Two strictly correlated electrons in a spherical harmonic dot

In continuous three-dimensional space, two electrons have the angle-averaged density ρ of oscillator orbitals of unit length. By radial nodes and angular momentum, the occupations are 1 in (0, 0) and 1 in (0, 2). Pairs at distance d repel with w = exp(−d/2)/d. V is the least mean repulsion of any plan, a joint distribution of the two positions with density ρ.

Bounds on the repulsion are rounded outwards (lower ones down, upper ones up). Gaps come from the printed numbers.

The distance is at most r₁ + r₂, with equality on opposite sides of the centre. Its mean is therefore at most ∫rρ ≈ 1·1.128 + 1·1.805 = 2.933, and as w is falling and convex, V ≥ w(∫rρ) ≥ 0.0786. Convexity also makes it best to match small radii with large ones, since swapping partners brings two distances closer together whenever one pair has both larger radii. With N(r) the mean number within r, the optimal plan has N(r₁) = t and N(r₂) = 2 − t, for t uniform in (0, 1). The two radii meet at r = 1.45.

To bound its energy, cut t into K equal slices. Since w is convex, a pair's mean repulsion in a slice is at least w at its mean distance (Jensen), and at most the chord of w there, drawn across all distances that the positions' ranges allow (w at the least, if they are unbounded). For K = 5, with the chords from unrounded radii:
t | inner radius | outer radius | mean distance | repulsion ≥ | ≤
0 to 0.2 | 0 to 0.702 | 2.25 to ∞ | 0.511 + 2.54 | 0.0712 | 0.1445
0.2 to 0.4 | 0.702 to 0.934 | 1.98 to 2.25 | 0.8237 + 2.102 | 0.0791 | 0.0813
0.4 to 0.6 | 0.934 to 1.12 | 1.78 to 1.98 | 1.029 + 1.873 | 0.0807 | 0.0820
0.6 to 0.8 | 1.12 to 1.29 | 1.61 to 1.78 | 1.205 + 1.691 | 0.0811 | 0.0822
0.8 to 1 | 1.29 to 1.45 | 1.45 to 1.61 | 1.3674 + 1.5265 | 0.0813 | 0.0822

Averaging over the slices, with the last upper bound standing for V in gap/V:
K | V ≥ | V ≤ | gap/V | time
1 | 0.0786 | 0.3353 | 326% | <0.01 s
2 | 0.0786 | 0.1485 | 89% | <0.01 s
5 | 0.07868 | 0.09444 | 20% | 0.01 s
20 | 0.07877 | 0.08073 | 2.5% | 0.04 s
100 | 0.078795 | 0.078994 | 0.25% | 0.2 s
500 | 0.0787988 | 0.0788215 | 0.029% | 0.9 s

The dual certificate is the Kantorovich potential u, with u′(r) = w′(r + f), where f is the partner's radius, and u(∞) = 0. Then u(r₁) + u(r₂) − w(d) is greatest on the plan, where it equals 0.2530, so V = ∫ρu − 0.2530. Uncertified values:
r | N(r) | f | w(r + f) | u(r) | u(f)
0.24 | 0.010 | 3.046 | 0.0589 | 0.2446 | 0.0673
0.42 | 0.050 | 2.665 | 0.0693 | 0.2351 | 0.0872
0.63 | 0.152 | 2.343 | 0.0761 | 0.2224 | 0.1067
0.83 | 0.303 | 2.093 | 0.0793 | 0.2093 | 0.1231
0.98 | 0.447 | 1.925 | 0.0805 | 0.1992 | 0.1344
1.1 | 0.577 | 1.798 | 0.0810 | 0.1910 | 0.1430
1.2 | 0.694 | 1.696 | 0.0812 | 0.1841 | 0.1501
1.4 | 0.941 | 1.494 | 0.0813 | 0.1704 | 0.1639
1.5 | 1.067 | 1.394 | 0.0813 | 0.1635 | 0.1708
1.7 | 1.312 | 1.196 | 0.0812 | 0.1498 | 0.1844
2 | 1.621 | 0.912 | 0.0801 | 0.1293 | 0.2038
2.3 | 1.828 | 0.662 | 0.0768 | 0.1095 | 0.2203